The order of the low levels of BH₂⁵⁺ (line with spacings R and 2R, R = 1 bohr)

Two electrons move in the continuum around fixed nuclei: B, H(1) and H(2) lie on a line in that order, with spacings R and 2R, where R = 1. In atomic units Ĥ = h₁ + h₂ + 1/r₁₂, with h = −∇²/2 − 5/r_B − 1/r_H(1) − 1/r_H(2). Energies omit the nuclear repulsion, 5/1 + 1/2 + 5/3 ≈ 7.167. The point group is C∞v, of whose rotations about the z axis only multiples of 45° are used to sort the states. Levels are numbered 1¹Σ⁺, 2¹Σ⁺, … in each sector. How much of their order can be proved?

Bounds are rounded outwards (lower ones down, upper ones up). Gaps come from the printed numbers.

The states of h below −1.12 are counted by the eigenvalues above 1 of its Birman–Schwinger kernel. Expanding that in 1950 Sturmians, with a bound on the rest, shows that eigenvalue number 32 is at most 0.984, so there are only 31: 11×σ + 6×π + 3×δ + φ. Gaussian orbitals |i⟩ approximate those, and 6×σ + 3×π + δ more allow for correlation. Bounds on their residuals prove h ≥ Σ eᵢ|i⟩⟨i| − 1.12(1 − P), where P projects on all 45. These are the main ones used below, with their radius about the centre of charge, their mean inverse distance from each kind of centre (which shows where they sit) and their e:

orbital | √⟨r²⟩ | ⟨1/r_B⟩ | ⟨1/r_H(1)⟩ | ⟨1/r_H(2)⟩ | e
1σ | 0.661 | 5.00 | 1.01 | 0.33 | −13.848
2σ | 0.842 | 1.29 | 1.76 | 0.44 | −5.077
1π | 1.13 | 1.30 | 0.86 | 0.34 | −4.283
3σ | 1.50 | 1.30 | 0.62 | 0.28 | −4.015
4σ | 1.9 | 0.63 | 0.78 | 0.90 | −2.865
2π | 1.8 | 0.66 | 0.71 | 0.43 | −2.433
5σ | 2.0 | 0.65 | 0.80 | 0.38 | −2.393
1δ | 2.0 | 0.63 | 0.57 | 0.32 | −2.222
3π | 2.5 | 0.61 | 0.49 | 0.27 | −2.099

Without repulsion a configuration has its bare energy, the sum of its e. A state with an electron outside P is only known to lie above −13.848 − 1.12 = −14.968, a ceiling on every bound from these orbitals. Bazley's projection restores part of the repulsion: by Cauchy–Schwarz, 1/r₁₂ is at least the operator that is (Q r₁₂ Q)⁻¹ on a set Q of configurations and 0 elsewhere, so that replacement lowers every level. Here Q holds all 2025 products, and the true Ĥ in the same space gives upper bounds (30 s). Each gap is relative to the level's distance below the one-electron ion at −13.838.

level | leading configuration (uncertified) | its bare energy | lower | upper | gap
1¹Σ⁺ | (1σ)² 98% | −13.848 − 13.848 = −27.696 | −24.918 | −24.702 | 2.0%
1³Σ⁺ | 1σ 2σ 97% | −13.848 − 5.077 = −18.925 | −17.891 | −17.872 | 0.47%
2¹Σ⁺ | 1σ 2σ 95% | −13.848 − 5.077 = −18.925 | −17.763 | −17.718 | 1.2%
1³Π | 1σ 1π 97% | −13.848 − 4.283 = −18.131 | −17.039 | −17.017 | 0.69%
1¹Π | 1σ 1π 94% | −13.848 − 4.283 = −18.131 | −16.942 | −16.902 | 1.3%
2³Σ⁺ | 1σ 3σ 97% | −13.848 − 4.015 = −17.863 | −16.880 | −16.861 | 0.63%
3¹Σ⁺ | 1σ 3σ 94% | −13.848 − 4.015 = −17.863 | −16.757 | −16.715 | 1.5%
3³Σ⁺ | 1σ 4σ 92% | −13.848 − 2.865 = −16.713 | −16.195 | −16.179 | 0.68%
4¹Σ⁺ | 1σ 4σ 89% | −13.848 − 2.865 = −16.713 | −16.168 | −16.144 | 1.0%
2³Π | 1σ 2π 93% | −13.848 − 2.433 = −16.281 | −15.693 | −15.668 | 1.4%
2¹Π | 1σ 2π 91% | −13.848 − 2.433 = −16.281 | −15.679 | −15.650 | 1.6%
4³Σ⁺ | 1σ 5σ 92% | −13.848 − 2.393 = −16.241 | −15.647 | −15.623 | 1.3%
5¹Σ⁺ | 1σ 5σ 92% | −13.848 − 2.393 = −16.241 | −15.639 | −15.612 | 1.5%
1³Δ | 1σ 1δ 94% | −13.848 − 2.222 = −16.070 | −15.497 | −15.472 | 1.5%
1¹Δ | 1σ 1δ 94% | −13.848 − 2.222 = −16.070 | −15.495 | −15.470 | 1.5%
3³Π | 1σ 3π 92% | −13.848 − 2.099 = −15.947 | −15.407 | −15.386 | 1.4%
3¹Π | 1σ 3π 89% | −13.848 − 2.099 = −15.947 | −15.387 | −15.361 | 1.7%

The same calculation puts every other level at −15.335 or above, so exactly 5·1 + 4·2 + 4·3 + 4·6 = 49 states lie lower, counting each level's spin and spatial degeneracy. The proved order is 1¹Σ⁺ < 1³Σ⁺ < 2¹Σ⁺ < 1³Π < 1¹Π < 2³Σ⁺ < 3¹Σ⁺ < 3³Σ⁺ < 4¹Σ⁺ < {2³Π, 2¹Π} < {4³Σ⁺, 5¹Σ⁺} < {1³Δ, 1¹Δ} < {3³Π, 3¹Π}, with overlapping enclosures in braces.

Separate Temple–Lehmann bounds with correlated Gaussians, listed only where they beat Bazley's and at least halve the gap, narrow 1¹Σ⁺ to [−24.7110791, −24.7110639], 1³Σ⁺ to [−17.873495, −17.873078], 2¹Σ⁺ to [−17.7236, −17.7206], 1³Π to [−17.02070, −17.01905] and 3¹Σ⁺ to [−16.7226, −16.7176].

Where one configuration makes up at least half of both a triplet and a singlet of the same symmetry, the best of these enclosures test Hund's rule. The means are those of the pure configuration in each spin:

configuration | levels | ⟨r₁₂⟩ | ⟨1/r₁₂⟩ | singlet − triplet | lower level
1σ 2σ | 1³Σ⁺, 2¹Σ⁺ | 1.08, 1.03 | 1.09, 1.30 | [0.149478, 0.152895] | triplet
1σ 1π | 1³Π, 1¹Π | 1.03, 0.973 | 1.17, 1.35 | [0.07705, 0.11870] | triplet
1σ 3σ | 2³Σ⁺, 3¹Σ⁺ | 1.15, 1.12 | 1.04, 1.25 | [0.1384, 0.1624] | triplet
1σ 4σ | 3³Σ⁺, 4¹Σ⁺ | 2.22, 2.22 | 0.574, 0.625 | [0.011, 0.051] | triplet
1σ 2π | 2³Π, 2¹Π | 1.90, 1.89 | 0.642, 0.665 | [−0.011, 0.043] | undecided
1σ 5σ | 4³Σ⁺, 5¹Σ⁺ | 1.92, 1.92 | 0.635, 0.648 | [−0.016, 0.035] | undecided
1σ 1δ | 1³Δ, 1¹Δ | 1.86, 1.86 | 0.629, 0.633 | [−0.023, 0.027] | undecided
1σ 3π | 3³Π, 3¹Π | 2.17, 2.16 | 0.584, 0.623 | [−0.001, 0.046] | undecided